An exciton in a square quantum well in a magnetic field

An electron and a hole with m_h/m_e = 1.5 lie between hard walls at z = 0 and 0.75. With p their relative momentum in the plane and r their distance, H = ½(p + A)² − 0.3∂²/∂z_e² − 0.2∂²/∂z_h² − 1/r, and A = 0.25(−y, x), in effective atomic units. In the continuum, enclose E, the lowest level with L_z = 0 that is even about the midplane, measured from (8/9)π² + 0.25.

Bounds are rounded outwards (lower ones down, upper ones up), with the costs Δ rounded down, and θ and the lowest K up. Percentages come from the printed bounds, and the one after “at most” is rounded up.

With ρ the distance in the plane, 1/r ≤ 1/ρ, and dropping the diamagnetic term gives the two-dimensional level n = 1/2, E ≥ −2 − 0.25, the last term being B(L_z − 1)/2.

Subband n is sin(nπz/0.75). The next six pairs of electron and hole subbands of even parity, (2, 2), (1, 3), (3, 1), (2, 4), (3, 3) and (1, 5), cost 3, 16/5, 24/5, 39/5, 8 and 48/5 times (8/9)π² more than the lowest, or at least Δ = 26.3, 28, 42.1, 68.4, 70.1 and 84.2. Hydrogen's ground state and the diamagnetic inequality give ⟨1/r⟩ ≤ √(2⟨K⟩) for the whole kinetic energy K. The ratio of that bound to K's excess over the threshold falls as K grows. So in the higher subbands it is greatest at their lowest K, about 35.4, where it's √70.8/26.3 ≤ θ = 0.32. So 0.68Δ is left after the attraction. Let V(ρ) be the elements of 1/r from the lowest subband, with V₁ the diagonal one. Keeping that subband alone, the planar well of depth V₁ bounds E from above. Completing a square with each higher subband's remaining cost gives the deeper well W = V₁ + ΣV²/(0.68Δ), which bounds it from below. The table shows three of the V. Its W sums five, unrounded, and charges the rest of the variance to the sixth Δ.
ρ | 1/ρ | V₁ | V to (2, 2) | V to (1, 3) | V to (3, 1) | variance of 1/r | W | 0.75/ρ + 0.43 + 0.03125ρ²
0.03 | 33.3 | 10.7 | 4.3 | −2.2 | −2.2 | 73 | 13.0 | 25.4
0.05 | 20.0 | 8.72 | 3.0 | −1.6 | −1.6 | 28 | 9.73 | 15.4
0.07 | 14.3 | 7.46 | 2.3 | −1.2 | −1.2 | 14 | 8.00 | 11.1
0.1 | 10.0 | 6.19 | 1.6 | −0.87 | −0.87 | 5.9 | 6.43 | 7.93
0.2 | 5.00 | 3.97 | 0.64 | −0.35 | −0.35 | 0.75 | 4.01 | 4.18
0.3 | 3.33 | 2.92 | 0.31 | −0.17 | −0.17 | 0.16 | 2.92 | 2.93
0.5 | 2.00 | 1.88 | 0.10 | −0.057 | −0.057 | 0.017 | 1.88 | 1.94
0.7 | 1.43 | 1.38 | 0.043 | −0.025 | −0.025 | 0.0031 | 1.38 | 1.52
1 | 1.00 | 0.983 | 0.016 | −0.0095 | −0.0095 | 4.5e-4 | 0.983 | 1.21
2 | 0.500 | 0.498 | 0.0022 | −0.0013 | −0.0013 | 8.4e-6 | 0.498 | 0.930
The last column is proved to exceed W, so E ≥ −0.25 − 0.43 − 0.75²/(2·0.5²) ≥ −1.81. The mean squared separation along z is 0.5625·(1/6 − 1/π²) ≈ 0.0368, so far out V₁ ≈ 1/ρ − 0.0184/ρ³.

Fine staircases put V₁'s level between −1.3934 and −1.3882, so E ≤ −1.3882. All the V² add up to the variance of 1/r in the lowest subband, so W's sum can stop after a few terms, with the remainder charged to the next Δ:
terms | next Δ | lower | gap/binding | seconds
0 | 26.3 | −1.4615 | 5.3% | 0.4
1 | 28 | −1.4583 | 5.0% | 0.4
2 | 42.1 | −1.4435 | 4.0% | 0.4
3 | 68.4 | −1.4338 | 3.3% | 0.4
5 | 84.2 | −1.4316 | 3.1% | 0.4
So one subband misses at most 3.2% of the binding energy, which is taken at the upper bound. The staircases' own error is 12% of the last gap.

The one-subband state has ⟨ρ⟩ ≈ 0.726 and ⟨V₁⟩ ≈ 1.98, and ⟨V²⟩/Δ is 0.30/26.3 ≈ 0.011 for (2, 2), 0.086/28 ≈ 0.0031 for (1, 3), 0.086/42.1 ≈ 0.0020 for (3, 1), 0.031/68.4 ≈ 4.5e-4 for (2, 4) and 0.13/70.1 ≈ 0.0019 for (3, 3) (uncertified).

Scaling the width, with each E measured from its own subband:
width | θ | lower | upper | gap/binding
0.225 | 0.096 | −1.81289 | −1.80538 | 0.42%
0.45 | 0.2 | −1.5999 | −1.5805 | 1.2%
0.6 | 0.26 | −1.5042 | −1.4741 | 2.0%
0.75 | 0.32 | −1.4316 | −1.3882 | 3.1%
0.9 | 0.39 | −1.3779 | −1.3165 | 4.7%